Consistent marginals for the spin-(½, ½, 1) XX branched chain with a field along x

Each cell n ∈ ℤ has spins aₙ, bₙ and cₙ of lengths ½, ½ and 1 (ħ = 1), and

H = Σₙ [aˣₙcˣₙ + aʸₙcʸₙ + cˣₙaˣₙ₊₁ + cʸₙaʸₙ₊₁ − (aˣₙbˣₙ + aʸₙbʸₙ) − 1.5 (aˣₙ + bˣₙ + cˣₙ)].

Bound the ground-state energy per cell, e, by requiring a cluster's density matrix to look translation invariant.

Gaps and percentages come from the printed, rounded numbers, unless stated otherwise.

On the consecutive sites b₁, c₁, a₂, b₂, c₂, a₃ (written b₁…a₃), sharing each term equally among its copies gives

K = aˣ₂cˣ₂ + aʸ₂cʸ₂ + (1/2) (cˣ₁aˣ₂ + cʸ₁aʸ₂ + cˣ₂aˣ₃ + cʸ₂aʸ₃) − (aˣ₂bˣ₂ + aʸ₂bʸ₂) − (3/4) (aˣ₂ + aˣ₃ + bˣ₁ + bˣ₂ + cˣ₁ + cˣ₂),

whose translates add up to H. The lowest of the 144 levels of K is −2.9054. So e ≥ −2.906 (bounds are verified and rounded outwards). Averaged over translations, the true state has the same reduced density matrix (marginal) on b₁c₁a₂ and b₂c₂a₃, and minimizing ⟨K⟩ under that condition raises the bound to −2.663. To see what matters, each row below requires one more operator to have the same mean on all its copies in the cluster. Each was picked for its gain and simplicity, from up to 13 tried at that step.

operator | copies' means in the previous optimal density matrix | e ≥ | part of the full gain so far | lost if only this row is dropped (from unrounded values)
cˣₙ | 0.96, 0.57 | −2.815 | 37% | 49%
aˣₙ | −0.17, 0.44 | −2.705 | 83% | 52%
bˣₙ | 0.50, 0.40 | −2.666 | 99% | 16%

The multipliers of these conditions add terms that cancel between translates. Rounded, they give the certificate

K′ = aˣ₂cˣ₂ + aʸ₂cʸ₂ + 0.5 (cˣ₁aˣ₂ + cʸ₁aʸ₂) + 0.5 (cˣ₂aˣ₃ + cʸ₂aʸ₃) − (aˣ₂bˣ₂ + aʸ₂bʸ₂) − aˣ₂ − 0.5 aˣ₃ − 1.5 bˣ₂ − 0.25 cˣ₁ − 1.25 cˣ₂.

The cluster also holds b₁, which this operator leaves free but the sectors count. The lowest of the 144 levels of K′ is −2.6794. So e ≥ −2.680. The last row's −2.666 uses the multipliers before rounding, and the full −2.663 uses all the conditions, in separate certificates.

Matrix-product states of bond dimension χ give e ≤ −2.616 (χ = 2), −2.6431 (χ = 4) and −2.6446 (χ = 8 to 32). The best product state found has −2.6168, so the correlation energy is about 0.0278. The table's three lower bounds impose no condition, equal means for the terms of H, and equal marginals. The gap from the third to −2.6446 is given relative to the correlation energy.

best cluster tried of each length | states | no condition | terms of H | marginals | gap | time
a₁…a₂ | 24 | −2.790 | −2.696 | −2.696 | 185% | 0.2 s
c₁…a₃ | 72 | −2.883 | −2.665 | −2.664 | 70% | 0.04 s
b₁…a₃ | 144 | −2.906 | −2.665 | −2.663 | 66% | 0.2 s
a₁…a₃ | 288 | −2.737 | −2.6504 | −2.6493 | 17% | 1 s

Hence −2.6493 ≤ e ≤ −2.6446. The lower bound comes from the marginals on a₁…a₃, by a separate certificate that is not printed. On a₁…a₃, operators outside H close 19% of the gap left at −2.6504.

uncertified mean | optimum on 6 spins | on 7 | trial state
aˣₙcˣₙ + aʸₙcʸₙ | −0.247 | −0.281 | −0.261
cˣₙaˣₙ₊₁ + cʸₙaʸₙ₊₁ | −0.245 | −0.281 | −0.261
aˣₙbˣₙ + aʸₙbʸₙ | 0.142 | 0.123 | 0.131
aˣₙ | 0.121 | 0.084 | 0.097
bˣₙ | 0.475 | 0.475 | 0.474
cˣₙ | 0.755 | 0.751 | 0.758

The optimum has entropy 0.19 bits on b₁…a₃ but 1.07 on b₁c₁a₂, a drop that no translation-invariant state can have. On a₁…a₃ the drop is 0.18 bits.

With coefficient g on O = aˣₙ + bˣₙ + cˣₙ, equal marginals within a₁…a₃ and freshly optimized trial states with χ ≤ 16 give:

g | e ≥ | e ≤ | product state | gap | ⟨O⟩ at the optimum | in the trial state
−0.375 | −1.523 | −1.511 | −1.381 | 9.2% | 0.480 | 0.544
−0.75 | −1.811 | −1.797 | −1.701 | 15% | 0.931 | 0.929
−1.5 | −2.6493 | −2.6446 | −2.6168 | 17% | 1.309 | 1.328
−2.25 | −3.8702 | −3.8666 | −3.8065 | 6.0% | 1.891 | 1.902
−3 | −5.32367 | −5.32313 | −5.25000 | 0.74% | 1.964 | 1.965